Beyond T2 with three-electron density matrices: azete (C₃H₃N), (6e, 6o)

The model geometry is planar Cs, with these bond lengths in Å: C1–C2 1.33; C1–C3 1.53; C2–N 1.53; C3–N 1.27; C1–H1 1.07; C2–H2 1.07; C3–H3 1.08. Angles: C3–C1–C2 86°, H1–C1–C2 137°, H2–C2–C1 140°, H3–C3–C1 136°. H is the Coulomb Hamiltonian of 6 electrons in the 6 natural orbitals of a ¹A′ CASSCF/def2-SVP solution, with 11 inner orbitals (11 a′) kept full. This finite model is defined by its integrals in double precision, and its lower bounds say nothing about the continuum.

Orbitals (Cs labels; main atomic weights):
1 (a′): σ(C2–N); N 2p 52%, C2 2p 34%
2 (a″): π(C–C, C–N); N 2p 28%, C3 2p 27%, C2 2p 23%
3 (a″): mixed π; C1 2p 29%, N 2p 27%, C2 2p 26%
4 (a″): mixed π; C2 2p 30%, C3 2p 26%, C1 2p 24%
5 (a″): π*(C–C, C–N); C3 2p 28%, N 2p 25%, C1 2p 24%
6 (a′): σ*(C2–N); C2 2p 38%, N 2p 35%

The determinant Φ with occupations |222000⟩ lies at −169.5084 hartree. E is H's lowest singlet eigenvalue, in millihartree (mEh) from there, and −E will be called the correlation energy. How much of the gap that the two-electron conditions leave do the four three-electron conditions close, and which of them matter?

Energy bounds are rounded outwards (lower ones down, upper ones up). The gaps and percentages that follow come from the printed numbers, except the last sentence's shares, which are rounded to add up to 100%.

⟨H⟩ is linear in the one- and two-electron density matrices (the moments), so its minimum under conditions that every state obeys is a lower bound, here certified in interval arithmetic. The minimizing moments are called the optimum. With annihilators a, occupations n = a†a and their total N, ⟨B†B⟩ ≥ 0 for any linear combination B of monomials aa (D), a†a† (Q) or a†a (G). For aaa (T1) or a†aa (T2), the three-electron terms cancel in ⟨B†B + BB†⟩ ≥ 0. The moments are spin-invariant, and obey the sum rules ⟨X(N − 6)⟩ = ⟨XS_z⟩ = 0 for X = 1 or a†a.

Full CI (95 ¹A′ functions) gives a state Ψ with the leading weights |222000⟩ 0.872, |211110⟩ 0.042, |220200⟩ 0.039, |022002⟩ 0.011, |220020⟩ 0.0096, |202200⟩ 0.0088. Ψ proves E ≤ −105.5016 and is numerically exact, so a lower bound's gap to that is its own slack. With two-electron moments alone:
conditions | E ≥ | gap | gap over −E | seconds
DQG | −113.00 | 7.4984 | 7.1% | 0.1
DQG+T1 | −107.71 | 2.2084 | 2.1% | 0.2
DQG+T1+T2 | −105.834 | 0.3324 | 0.32% | 0.8

T1 and T2 each ask only that a sum of two squares be positive. With three-electron moments as further unknowns, each square can be held positive alone: ⟨B†B⟩ ≥ 0 for B of type aaa (D3) and a†a†a† (Q3), which add up to T1, and a†aa (E3) and a†a†a (F3), which add up to T2. The sum rules, now also with X = a†a†aa, tie the 20 electron triples to the 15 pairs. The unknowns grow from 204 to 1,579, and the new conditions are matrices of these sizes, by spatial symmetry.
operators | a′ | a″
D3, Q3, spin 1/2 | 34 | 36
D3, Q3, spin 3/2 | 12 | 8
E3, F3, spin 1/2 | 104 | 112
E3, F3, spin 3/2 | 46 | 44

Each line below adds some of them to DQG+T1+T2. An eigenvalue is the least value of a condition's mean square over B with coefficients of norm 1, and the last column has those below −10⁻⁵ of the conditions left out, at the optimum found. That optimum is uncertified. Its three-electron moments do not enter ⟨H⟩ and need not be unique, so one violated inequality can sometimes be mended at no cost, even where the whole condition cannot.
added | E ≥ | gap over −E | share of the DQG+T1+T2 gap closed | seconds | eigenvalues
D3 and Q3 | −105.834 | 0.32% | 0% | 7.8 | E3 −0.0025, F3 −0.0024
E3 | −105.5553 | 0.051% | 84% | 12 | D3 −0.00001, Q3 −0.00033, F3 −0.00052
F3 | −105.5604 | 0.056% | 82% | 7.4 | D3 −0.00038, Q3 −0.00001, E3 −0.00066
E3 and F3 | −105.5150 | 0.013% | 96% | 9.3 | –
all four | −105.5146 | 0.012% | 96% | 12 | –

With D3 and Q3, the optimum violates E3, for example on orbitals 1 [σ(C2–N)], 4 [mixed π] and 6 [σ*(C2–N)]. Take B₁ = a†₆↓a₄↑a₁↑ and B₂ = a†₁↓a₆↑a₄↑.
rounded mean of | Ψ | optimum
B₁†B₁ = n₁↑n₄↑(1−n₆↓) = n₁↑n₄↑ − n₁↑n₄↑n₆↓ | 0.07140 | 0.07160
B₂†B₂ = (1−n₁↓)n₄↑n₆↑ | 0.00116 | 0.00082
B₁†B₂ = n₄↑a†₁↑a†₁↓a₆↓a₆↑ | −0.00890 | −0.00869
In the last column the cross term's size exceeds the Cauchy–Schwarz limit √(0.07160×0.00082) = 0.00766. For B = B₁ + 7B₂, ⟨B†B⟩ = 0.07160 + 49×0.00082 − 14×0.00869 = −0.00988, against 0.00364 in Ψ. T2 lets this pass, because the optimum's ⟨BB†⟩ is about 43, which makes up for it. Imposing this 2×2 block alone gains next to nothing.

The optima can be compared with Ψ. In this selection, n with no arrow counts both spins, and S is an orbital's spin.
rounded mean of | Ψ | all four | DQG+T1+T2 | DQG
n₁ | 1.965 | 1.965 | 1.965 | 1.958
n₂ | 1.923 | 1.923 | 1.923 | 1.923
n₃ | 1.848 | 1.848 | 1.847 | 1.823
n₄ | 0.151 | 0.151 | 0.151 | 0.174
n₅ | 0.079 | 0.079 | 0.079 | 0.080
n₆ | 0.034 | 0.034 | 0.035 | 0.041
a†₄↑a†₄↓a₃↓a₃↑ | −0.191 | −0.191 | −0.190 | −0.211
a†₆↑a†₆↓a₁↓a₁↑ | −0.112 | −0.112 | −0.113 | −0.122
a†₅↑a†₅↓a₃↓a₃↑ | −0.097 | −0.097 | −0.097 | −0.100
S₄·S₅ | −0.030 | −0.030 | −0.030 | −0.028
S₂·S₃ | −0.030 | −0.030 | −0.030 | −0.029

So −105.5146 ≤ E ≤ −105.5016. The three-electron conditions divide the gap by about 0.3324/0.0130 = 26, for 15 times the run time. What is left is the sum of the certificate's squares in Ψ. In the one found, before rounding, F3 holds 48%, E3 holds 46%, Q3 holds 3% and D3 holds 3%.